Bounds from closed walks for the Hubbard model on the square-octagon lattice at n = 1

Spin-½ electrons move on an infinite two-dimensional lattice with sites A, B, C and D in each cell. Each cell's bonds, with the far end's cell offset in brackets, are of two types:
  α (in squares): A–B, A–D, B–C, C–D, with t = 1
  β (between squares): A–C(1,0), B–D(0,1), with t = 1.5
Each site has three bonds.

  H = −Σ_bonds t T_ij + Σ_sites U d_i,

with T_ij = Σ_σ (c†_iσ c_jσ + h.c.), n_i = n_i↑ + n_i↓ and d_i = n_i↑ n_i↓. Here U = 8. There is n = 1 electron per site, and e is the ground-state energy per site. What do closed walks prove about e and ⟨d⟩?

Bounds are rounded outwards (lower ones down, upper ones up). Gaps come from the printed bounds, as does the percentage after “at least”, which is rounded down.

The Langer–Mattis bound. The lattice is bipartite, so averaging over particle–hole conjugation makes every ⟨n_iσ⟩ = ½. Then b_iσ = (2n_i,−σ − 1)c_iσ has {b, b†} = 1 and ⟨{c, b†}⟩ = 0, so c and b obey Pauli's principle as two orbitals would. Since d = (c†b + b†c)/4 + n_σ/2, H is quadratic in them apart from U/4 per site, and a level ε of the hopping matrix gives the block [[ε, 1], [1, 0]] for each spin. Filling the negative levels gives
  e ≥ 2 − avg √(ε² + 4),
where avg is the mean over that matrix's spectrum. The Fermi sea in a staggered magnetic field ±Δ has ⟨d_i⟩ = ¼ − m_i², m_i being its staggered shift of ⟨n_i↑⟩. With |U|m² ≥ 2Δm − Δ²/|U|,
  e ≤ 2 + Δ²/8 − avg √(ε² + Δ²).

At wave vector k the levels solve ε⁴ − 8.5ε² + (6 cos k₁ + 6 cos k₂)ε + 5.0625 − 4.5 cos(k₁ + k₂) − 4.5 cos(k₁ − k₂) = 0. Let w count the walks of j steps to each site, weighted by the product of their t. Then Σw², averaged over the start, is M_2j = avg ε^2j.
  From A (and likewise B, C and D), by j:
    1: 1.5 on C(1,0); 1 on B, D. Σw² = 4.25.
    2: 4.25 on A; 2 on C; 1.5 on B(0,−1), D(0,1), B(1,0), D(1,0). Σw² = 31.0625.
    3: 9.375 on C(1,0); 8.5 on B, D; 3 on A(−1,0), A(1,0); 2.25 on B(1,−1), D(1,1); 1.5 on A(0,−1), C(0,−1), A(0,1), C(0,1). Σw² ≈ 269.52.
    4: 31.0625 on A; 21.5 on C; 15.75 on B(0,−1), D(0,1), B(1,0), D(1,0); 4.5 on C(1,−1), C(1,1), C(2,0); 3 on B(−1,0), D(−1,0), D(0,−1), B(0,1); 2.25 on A(−1,−1), A(−1,1), A(1,−1), A(1,1). Σw² ≈ 2536.4.
Carried on to j = 6, this gives M_2 = 4.25, M_4 = 31.0625, M_6 ≈ 269.52, M_8 ≈ 2536.4, M_10 ≈ 25091 and M_12 ≈ 257060. Numbers marked ≈ are rounded from exact fractions, which the later steps use.

In x = ε², the square root has negative even derivatives and positive odd ones. So Gauss's quadrature overestimates its mean, and Radau's, with an extra node at x = 0, underestimates it.
  One Gauss node, at M_2: e ≥ 2 − √(4.25 + 4) ≥ −0.8723.
  One Radau node, at M_4/M_2 = 497/68 with weight M_2²/M_4 = 289/497, and Δ = 3.5: 2 + 1.53125 − (208/497) × 3.5 − (289/497)√(497/68 + 12.25) gives e ≤ −0.5051.
More nodes are zeros of the orthogonal polynomials P_(j+1) = εP_j − a_j P_(j−1), with a_j = 4.25, 52/17, 2889/884, 11509/4173, ≈3.7947, ≈2.7424. An equation with ≈ has rounded coefficients, and the nodes solve the exact one. Each sum is of weight × square root, and its bound is certified from unrounded values.
  Gauss, to M_6: 208x² − 2200x + 2889 = 0 at 1.53634 and 9.04058; 0.63838 × 2.35294 + 0.36162 × 3.61117 ≈ 2.80794, so e ≥ −0.8080.
  Radau, to M_8, Δ = 3.5: 5136x² − 68488x + 174865 = 0 at 3.44132 and 9.89357; 0.24778 × 3.50000 + 0.49473 × 3.96123 + 0.25749 × 4.70570 ≈ 4.03864, so e ≤ −0.5073.
  Gauss, to M_10: x³ − 17.13x² + 74.183x − 52.707 ≈ 0 at 0.88019, 5.64881 and 10.60062; 0.47210 × 2.20912 + 0.35575 × 3.10625 + 0.17215 × 3.82108 ≈ 2.80577, so e ≥ −0.8058.
  Radau, to M_12, Δ = 3.5: x³ − 19.872x² + 110.75x − 146.08 ≈ 0 at 1.91142, 6.92526 and 11.03529; 0.15838 × 3.50000 + 0.41641 × 3.76317 + 0.30128 × 4.37896 + 0.12393 × 4.82548 ≈ 4.03867, so e ≤ −0.5074.
Walks of 16, 24 or 32 steps give −0.8057 ≤ e ≤ −0.5074, in <0.1 s. By Radau's rule the lower formula is at most −0.8056.

Anderson's bound instead spreads one cell of H − μN over equivalent terms of an operator h on the sites A00 B00 C00 D00 D01 C10, numbered from 1, and takes its lowest level over all particle numbers. Sites are named by position, so B10 is site B of cell (1,0). The best weights, at μ = 4, round to
  h = −2.16 T_12 − 1.82(T_14 + T_23)/2 − 0.02 T_34 − 3(T_16 + T_25)/2 + 27.67(d_1 + d_2)/2 − 0.24(d_3 + d_4)/2 + 4.57(d_5 + d_6)/2 − 13.83(n_1 + n_2)/2 + 0.12(n_3 + n_4)/2 − 2.29(n_5 + n_6)/2.
With 0, 1, 2, … electrons the lowest levels are about 0.00, −9.43, −16.04, −17.68, −19.094, −19.102, −19.111, −19.102, −19.095, −17.69, −16.05, −9.44, 0.00. The proved minimum gives e ≥ [−19.1114 + 4 × 4]/4 ≥ −0.7779. A separate certificate, not shown, has less rounded coefficients, and its own minimum over all particle numbers gives −0.7770.
Below, U varies, and the best bounds' gap is relative to |upper bound|.
U | Langer–Mattis | cluster | upper bound | gap
2 | −1.4216 | −1.6094 | −1.3186 | 7.8%
4 | −1.1482 | −1.2497 | −0.9020 | 27%
8 | −0.8057 | −0.7770 | −0.5074 | 53%
16 | −0.4828 | −0.3979 | −0.2624 | 52%
32 | −0.2586 | −0.1946 | −0.1323 | 47%
The cluster is better at U = 8, 16 and 32. At large U the two formulas tend to −8.5/|U| and −4.25/|U|.

At U = 8, a matrix-product state of bond dimension 120 on independent strips improves the upper bound to −0.6171, so at least 36% of the gap between the two 32-step bounds lies on the upper side. Thus −0.7770 ≤ e ≤ −0.6171. The lower bound comes from the separate certificate for the cluster. Since e is concave in U with slope ⟨d⟩, the chord to U = 16 gives ⟨d⟩ ≥ (−0.3979 + 0.6171)/8 ≥ 0.027, and that to U = 4 gives ⟨d⟩ ≤ (−0.6171 + 1.1482)/4 ≤ 0.133. Uncertified, the lower formula's slope is 0.063, and the best trial state has 0.062.